11 to 26 fermions held together by anharmonic springs in one dimension

N identical fermions move in the one-dimensional continuum at zero total momentum, with H = Σpᵢ²/2m + Σv(rᵢⱼ) over all pairs and v(r) = r² + 0.1 r⁴. Units are ħ = m = 1. They have four spin states. Bound the bottom E of the spectrum when these hold 3 + 3 + 3 + 2, 4 + 4 + 4 + 3, 5 + 5 + 5 + 5 or 7 + 7 + 6 + 6 particles.

Bounds are rounded outwards (lower ones down, upper ones up), with each boson energy in the summary rounded up. Gaps come from the printed numbers.

Pairs. At zero total momentum H is the sum over pairs of ap² + v with a = 2/N (Hall–Post), so an even pair is above that operator's lowest even level, and an odd pair above its lowest odd one. Even pairs outnumber odd ones by at most Σ(column − row) over the Young diagram whose columns are the spin populations.
Stars. H is also half the sum, over each choice of a central particle, of the others moving independently around it in ap² + v with a = 1/(N − 1) (Lévy-Leblond). They must fill its levels by Pauli's rule. Let Fₙ be the sum of the lowest n, and F′ₙ the same for particles that must vanish at the centre, which see each odd level twice. A spin state with n particles then contributes [(N − n)Fₙ + nF′ₙ₋₁]/2.
Upper bounds come from determinants of oscillator orbitals, the lowest being exp(−r²/2s). With Q quanta, their internal kinetic energy is (Q + (1/2)(N − 1))/2s, and their potential energy is a sum of Talmi integrals Iₖ, the means of v in the densities r²ᵏ exp(−r²/2s). As v is convex in r², any tangent α + λr² lies below it, and that solvable problem bounds E from the same side (envelope theory).

N = 3 + 3 + 3 + 2. At a = 2/11 the even and odd levels are at least 0.439 and 1.340. The diagram gives 5, so at least 25 of the 55 pairs are odd, and E ≥ 30 × 0.439 + 25 × 1.340 ≥ 46.67. At a = 1/10 the lowest states are at or above 0.323, 0.983, 1.668 and 2.377, so E ≥ 12 F₃ + 4.5 F′₂ + 4.5 F₂ + F′₁ = 12 × 2.974 + 4.5 × 1.966 + 4.5 × 1.306 + 1 × 0.983 ≥ 51.39. The determinant has Q = 10 and ⟨H⟩ = 7.5/s + (1647/64)I₀ + 19I₁ − (9/32)I₂ + (45/8)I₃ + (315/64)I₄. At s = 0.189, I₀, I₁, … ≈ 0.19972, 0.62058, 1.0700, 1.5480, 2.0546, so ⟨H⟩ ≈ 39.683 + 35.450 and E ≤ 75.14. The tangent at r = 0.777 has α ≈ −0.036449 and λ ≈ 1.1207, so E ≥ 55α + 15√(22λ) ≥ 72.47.

N = 4 + 4 + 4 + 3. At a = 2/15 the even and odd levels are at least 0.374 and 1.141. The diagram gives 0, so on average at least 52.5 of the 105 pairs are odd, and E ≥ 52.5 × 0.374 + 52.5 × 1.141 ≥ 79.5. At a = 1/14 the lowest states are at or above 0.272, 0.826, 1.399, 1.989 and 2.595, so E ≥ 16.5 F₄ + 6 F′₃ + 6 F₃ + 1.5 F′₂ = 16.5 × 4.486 + 6 × 3.641 + 6 × 2.497 + 1.5 × 1.652 ≥ 113.3. The determinant has Q = 21 and ⟨H⟩ = 14/s + ⟨V⟩. At s = 0.16, ⟨H⟩ ≈ 87.5 + 77.6 and E ≤ 165.1. The tangent at r = 0.827 has α ≈ −0.04678 and λ ≈ 1.137, so E ≥ 105α + 28√(30λ) ≥ 158.6.

N = 5 + 5 + 5 + 5. At a = 1/10 the even and odd levels are at least 0.3233 and 0.9834. The diagram gives −10, so at least 100 of the 190 pairs are odd, and E ≥ 90 × 0.3233 + 100 × 0.9834 ≥ 127.4. At a = 1/19 the lowest states are at or above 0.2332, 0.7068, 1.1944, 1.6949, 2.2074 and 2.7312, so E ≥ 30 F₅ + 10 F′₄ = 30 × 6.0367 + 10 × 4.8034 ≥ 229.1. The determinant has Q = 40 and ⟨H⟩ = 24.75/s + ⟨V⟩. At s = 0.136, ⟨H⟩ ≈ 182.0 + 157.7 and E ≤ 339.7. The tangent at r = 0.876 has α ≈ −0.058887 and λ ≈ 1.1535, so E ≥ 190α + 49.5√(40λ) ≥ 325.0.

N = 7 + 7 + 6 + 6. At a = 1/13 the even and odd levels are at least 0.2828 and 0.8589. The diagram gives −35, so at least 180 of the 325 pairs are odd, and E ≥ 145 × 0.2828 + 180 × 0.8589 ≥ 195.6. At a = 1/25 the lowest states are at or above 0.2029, 0.6142, 1.0363, 1.4684, 1.9099, 2.3604, 2.8193 and 3.2863, so E ≥ 19 F₇ + 7 F′₆ + 20 F₆ + 6 F′₅ = 19 × 10.4114 + 7 × 8.8860 + 20 × 7.5921 + 6 × 6.5256 ≥ 451.0. The determinant has Q = 72 and ⟨H⟩ = 42.25/s + ⟨V⟩. At s = 0.118, ⟨H⟩ ≈ 358.1 + 309.5 and E ≤ 667.6. The tangent at r = 0.93 has α ≈ −0.07481 and λ ≈ 1.173, so E ≥ 325α + 84.5√(52λ) ≥ 635.6.

Summary. The first bound puts every pair in the even level. The gap is between the best lower bound and the upper one, relative to the trial state's kinetic energy.
N | no Pauli rule | parity | stars | envelope | upper bound | gap
3 + 3 + 3 + 2 | 24.14 | 46.67 | 51.39 | 72.47 | 75.14 | 6.7% (envelope)
4 + 4 + 4 + 3 | 39.2 | 79.5 | 113.3 | 158.6 | 165.1 | 7.4% (envelope)
5 + 5 + 5 + 5 | 61.4 | 127.4 | 229.1 | 325.0 | 339.7 | 8.1% (envelope)
7 + 7 + 6 + 6 | 91.9 | 195.6 | 451.0 | 635.6 | 667.6 | 8.9% (envelope)
Subtracting the energy of a Gaussian state of as many bosons proves that antisymmetry costs at least 72.47 − 24.16 = 48.31 for N = 11, 158.6 − 39.4 = 119.2 for N = 15, 325.0 − 61.5 = 263.5 for N = 20 and 635.6 − 92.0 = 543.6 for N = 26.